Sums of squares for a spin-½ chain with XIZ, ZIX, XXX, XXZ and ZXX terms

Each site n ∈ ℤ has a spin ½, with Pauli matrices Xₙ, Yₙ, Zₙ, and

H = Σₙ [−XₙZₙ₊₂ − ZₙXₙ₊₂ + 2 XₙXₙ₊₁Xₙ₊₂ − XₙXₙ₊₁Zₙ₊₂ − ZₙXₙ₊₁Xₙ₊₂].

Bound the ground-state energy per site, e, by writing H as a constant plus squares.

Bounds are rounded outwards (lower ones down, upper ones up), but values after ≈ are rounded to the nearest. Gaps come from the printed numbers.

Term by term, e ≥ −6. Anticommuting terms do better, with a term shared among its translates where that helps: (−X₁Z₃ − 0.5X₂X₃Z₄ − 0.5X₃X₄Z₅)² = 1.5 and (2X₁X₂X₃ − 0.5Z₁X₂X₃ − 0.5Z₂X₃X₄ − Z₃X₅)² = 5.5, so e ≥ −√1.5 − √5.5 ≥ −3.570.

A square A†A has a nonnegative mean, and a Pauli string's lies in [−1, 1]. Write ≃ for equality once summed over translates.
A = 3 − 2X₁Z₃ − X₂X₃Z₄ + 2X₃X₄X₅ − X₃X₄Z₅ has A†A = 19 − 12X₁Z₃ − 6X₂X₃Z₄ + 12X₃X₄X₅ − 6X₃X₄Z₅ ≃ 19 − 12X₁Z₃ + 12X₁X₂X₃ − 12X₁X₂Z₃.
B = 3 − 2Z₃X₅ + 2X₁X₂X₃ − Z₁X₂X₃ − Z₂X₃X₄ has B†B = 19 − 12Z₃X₅ + 12X₁X₂X₃ − 6Z₁X₂X₃ − 6Z₂X₃X₄ ≃ 19 − 12Z₁X₃ + 12X₁X₂X₃ − 12Z₁X₂X₃.
The summand of H is then ≃ (1/12) A†A + (1/12) B†B − 19/6, so e ≥ −19/6 ≈ −3.1667.

Matrix-product states of bond dimension χ give e ≤ −2.552 (χ = 2) and −2.579 (χ = 4 to 32). From its unrounded means, the best has ⟨A†A⟩ = 3.522 and ⟨B†B⟩ = 3.522. With their weights these contribute 0.294 + 0.294 = 0.588, which up to rounding is its excess over −19/6. The best product state found has −2.5234, which puts the correlation energy at about 0.0556. Gaps to −2.579 below are fractions of that.

A semidefinite program finds the best squares built from all strings, of limited length, in a window of sites, with leftover terms of H bounded by their size:

most factors | most sites spanned | window | strings | e ≥ | gap | time
1 | 1 | 4 | 13 | −6 | 62× | 0.01 s
1 | 1 | 12 | 37 | −6 | 62× | 0.02 s
2 | 2 | 4 | 40 | −2.975 | 712% | 0.02 s
2 | 2 | 10 | 112 | −2.958 | 682% | 0.3 s
2 | 3 | 6 | 100 | −2.691 | 201% | 0.2 s
3 | 3 | 4 | 112 | −2.890 | 559% | 0.1 s
3 | 3 | 6 | 208 | −2.649 | 126% | 2 s
2 | 3 | 10 | 184 | −2.674 | 171% | 2 s

So −2.649 ≤ e ≤ −2.579. The lower bound comes from the row (3, 3, 6), by a separate certificate that is not printed. The row (2, 3, 6) falls from −2.691 to −2.812 when the squares may not use Xₙ anywhere, −2.746 without XₙXₙ₊₁, −2.733 without Zₙ, −2.718 without XₙXₙ₊₂, −2.708 without XₙYₙ₊₂, −2.708 without YₙXₙ₊₂, −2.705 without XₙZₙ₊₁ and −2.705 without ZₙXₙ₊₁. Other strings, which it uses no more than these, were not tested.

uncertified mean | best row's optimum | trial state
XₙZₙ₊₂ | 0.255 | 0.199
ZₙXₙ₊₂ | 0.255 | 0.199
XₙXₙ₊₁Xₙ₊₂ | −0.706 | −0.768
XₙXₙ₊₁Zₙ₊₂ | 0.363 | 0.323
ZₙXₙ₊₁Xₙ₊₂ | 0.363 | 0.323